Quantum Max Cut on a graph with 9 vertices and 16 edges, with weights

On 9 qubits, hᵢⱼ = (1 − SWAPᵢⱼ)/2 projects on a singlet. Bound the top eigenvalue λ of Σ w hᵢⱼ over the 16 edges:
w = 3 on 1–4, 4–9
w = 2 on 3–4, 3–6, 4–5, 5–6
w = 1 on 1–2, 1–8, 2–3, 2–6, 2–8, 5–7, 6–7, 7–8, 7–9, 8–9

Bounds are rounded outwards (lower ones down, upper ones up). Percentages come from the printed bounds, and the share of λ that the matching achieves is rounded down.

Any state's score bounds λ from below. A maximum cut, {1,3,5,8,9} | {2,4,6,7}, misses 1–8, 2–6, 6–7, 8–9, and scores 20/2 as a product state. Singlets on the matching 1–2, 3–6, 4–9, 5–7 leave 1/4 on the other edges, and score 7 + 17/4 = 11.25.

From above, a star of d edges has Σh ≤ (d+1)/2, so the positive parts of 2⟨h⟩ − 1 form a fractional matching. Its dual, yᵢ + yⱼ ≥ w with y = 5/2 on {4}, 3/2 on {6} and 1/2 on {1,2,3,5,7,8,9}, gives λ ≤ (24 + 7.5)/2 = 15.75.

Squares of Hermitian operators are nonnegative, and expand by h² = h and {hᵢⱼ, hᵢₖ} = (hᵢⱼ + hᵢₖ − hⱼₖ)/2. Images are under (1 9)(2 7)(3 5).
  (10 − 5(h₁₄ + h₄₉) − 3(h₃₄ + h₄₅))² = 100 − 47.5(h₁₄ + h₄₉) − 31.5(h₃₄ + h₄₅) − 7.5(h₁₃ + h₁₅ + h₃₉ + h₅₉) − 12.5h₁₉ − 4.5h₃₅, weight 3
  (3 − 2(h₃₆ + h₅₆))² = 9 − 6(h₃₆ + h₅₆) − 2h₃₅, weight 8
  (3 − 2(h₁₂ + h₁₈ + h₂₈))² = 9 − 6(h₁₂ + h₁₈ + h₂₈), weight 8, 2 images
  (3 − 2(h₂₃ + h₂₆ + h₃₆))² = 9 − 6(h₂₃ + h₂₆ + h₃₆), weight 8, 2 images
The weighted sum is ≥ 0, with constant 3×100 + 8×9 + 2×8×9 + 2×8×9 = 660. Dropping non-edges, each coefficient of −h should reach 48w:
  1–2, 7–9: 8×6 = 48
  1–4, 4–9: 3×47.5 = 142.5, short by 1.5 each
  1–8, 8–9: 8×6 = 48
  2–3, 5–7: 8×6 = 48
  2–6, 6–7: 8×6 = 48
  2–8, 7–8: 8×6 = 48
  3–4, 4–5: 3×31.5 = 94.5, short by 1.5 each
  3–6, 5–6: 2×8×6 = 96
Since h ≤ 1, λ ≤ (660 + 6)/48 = 13.875.

Diagonalization certifies 13.27014 ≤ λ ≤ 13.27015. Measured from the lower end, the stars are 19% off and these squares 4.6%. At level k of a hierarchy, a semidefinite program finds the best sum of squares of degree-k polynomials in Paulis or swaps:
  Pauli level 1 (21 moments): λ ≤ 19.1122, 44% off
  swap level 1 (219 moments): λ ≤ 13.4777, 1.6% off
  Pauli level 2 (219 moments, 0.1 s): λ ≤ 13.3764, 0.80% off
  swap level 1 plus products of two edges (822 moments, 1 s): λ ≤ 13.27015, <0.001% off

Uncertified ⟨h⟩ at swap level 1 (in brackets, the top eigenstate), for one edge of each symmetry class: 0.51 (0.46) on 1–2, 0.68 (0.68) on 1–4, 0.37 (0.29) on 1–8, 0.54 (0.46) on 2–3, 0.19 (0.19) on 2–6, 0.60 (0.68) on 2–8, 0.52 (0.53) on 3–4, 0.72 (0.73) on 3–6. The relaxation puts 12.122 on the 36 pairs within {1…9}, where a total spin ≥ 1/2 allows (9 − 1)(9 + 3)/8 = 12. That constraint alone gives 13.4601, closing 8% of the gap.

Total spin 9/2 scores 0. For each lower total spin S, the top eigenvalue, and its bound from swap level 1 with ⟨hS²⟩ = S(S+1)⟨h⟩ imposed:
  S = 7/2, irrep [8,1], dimension 9 − 1 = 8: 6.676; bound 6.677
  S = 5/2, irrep [7,2], dimension 36 − 9 = 27: 10.410; bound 10.476
  S = 3/2, irrep [6,3], dimension 84 − 36 = 48: 12.645; bound 12.735
  S = 1/2, irrep [5,4], dimension 126 − 84 = 42: 13.270; bound 13.440
Only S = 1/2 has a bound reaching λ.

By the printed squares alone, the matching achieves 11.25/13.875 ≥ 81.0% of λ.